Anticommutation bounds for the XYZ model on a 7-site fragment of the square lattice

With Pauli matrices X, Y, Z on 7 sites, H is the sum of
2XᵢXⱼ + 3YᵢYⱼ − 4ZᵢZⱼ on i–j = 1–2, 1–4, 2–5, 3–4, 3–6, 4–5, 4–7, 6–7
Bound its lowest eigenvalue E₀.

Bounds, including those on the stars' eigenvalues, are rounded outwards (lower ones down, upper ones up). Percentages come from the printed bounds.

The 24 terms alone give E₀ ≥ −8×2 − 8×3 − 8×4 = −72. If strings P anticommute in pairs, (Σ cP)² = Σ c². Split H into such groups, and add up their minima:
  2X₁X₂ − 4Z₂Z₅ ≥ −√20
  3Y₁Y₂ + 2X₂X₅ ≥ −√13
  −4Z₁Z₂ + 3Y₂Y₅ ≥ −5
  2X₁X₄ + 3Y₃Y₄ − 4Z₄Z₅ ≥ −√29
  3Y₁Y₄ + 2X₃X₄ − 4Z₄Z₇ ≥ −√29
  −4Z₁Z₄ + 3Y₄Y₅ + 2X₄X₇ ≥ −√29
  −4Z₃Z₄ + 2X₄X₅ + 3Y₄Y₇ ≥ −√29
  2X₃X₆ + 3Y₆Y₇ ≥ −√13
  3Y₃Y₆ − 4Z₆Z₇ ≥ −5
  −4Z₃Z₆ + 2X₆X₇ ≥ −√20
So E₀ ≥ −2×√20 − 2×√13 − 2×5 − 4×√29 ≥ −47.697.

Halving some terms between two groups does better:
  2X₁X₂ + 1.5Y₂Y₅ ≥ −2.5
  3Y₁Y₂ − 4Z₂Z₅ ≥ −5
  −2Z₁Z₂ + 2X₂X₅ ≥ −√8
  −2Z₁Z₂ + 1.5Y₂Y₅ ≥ −2.5
  2X₁X₄ + 3Y₄Y₅ − 4Z₄Z₇ ≥ −√29
  3Y₁Y₄ − 4Z₃Z₄ + 2X₄X₅ ≥ −√29
  −4Z₁Z₄ + 2X₃X₄ + 3Y₄Y₇ ≥ −√29
  3Y₃Y₄ − 4Z₄Z₅ + 2X₄X₇ ≥ −√29
  2X₃X₆ − 2Z₆Z₇ ≥ −√8
  1.5Y₃Y₆ + 2X₆X₇ ≥ −2.5
  1.5Y₃Y₆ − 2Z₆Z₇ ≥ −2.5
  −4Z₃Z₆ + 3Y₆Y₇ ≥ −5
So E₀ ≥ −4×2.5 − 2×5 − 2×√8 − 4×√29 ≥ −47.198.

Or split H into stars, each with half of each of one site's bonds. Their lowest eigenvalues are at least −4.188 for {1,2,3,5,6,7} and −8.14 for {4}, so E₀ ≥ −33.268.

From above, take a stabilizer state with Z₁Z₂ = Z₁Z₄ = Z₂Z₅ = Z₃Z₄ = Z₃Z₆ = Z₄Z₇ = +1. Then Z₄Z₅ = Z₁Z₂·Z₁Z₄·Z₂Z₅ = +1 and Z₆Z₇ = Z₃Z₄·Z₃Z₆·Z₄Z₇ = +1. The other 16 terms average 0, as each anticommutes with one of these (X₁X₂ with Z₁Z₄, Y₁Y₂ with Z₁Z₄, X₁X₄ with Z₁Z₂, Y₁Y₄ with Z₁Z₂, X₂X₅ with Z₁Z₂, Y₂Y₅ with Z₁Z₂, X₃X₄ with Z₁Z₄, Y₃Y₄ with Z₁Z₄, …). So E₀ ≤ −8×4 = −32.

Diagonalization certifies −32.54240 ≤ E₀ ≤ −32.54239. Relative to that upper bound, the groups are 45% off, the stars 2.2% and the stabilizer state 1.7%. A moment bound minimizes ⟨H⟩ requiring only ⟨O†O⟩ ≥ 0, for O in the span of 1 and:
  the 21 single Paulis (21 moments after symmetry): no gain over −72
  the 24 terms, knowing only which anticommute (Lovász): E₀ ≥ −45.552, 40% off
  the terms, with their true products (39 moments): E₀ ≥ −33.070, 1.6% off
  + all strings on a site or bond (72 moments): E₀ ≥ −32.728, 0.57% off
  + products of touching terms (195 moments, 0.3 s): E₀ ≥ −32.5519, 0.029% off
  + products of any two terms (348 moments, 2 s): E₀ ≥ −32.5424, <0.001% off

Uncertified means of each type of term:
term | Lovász | last relaxation | a ground state
XX | −0.532 | 0.124 | 0.124
YY | −0.588 | −0.151 | −0.151
ZZ | 0.717 | 0.966 | 0.966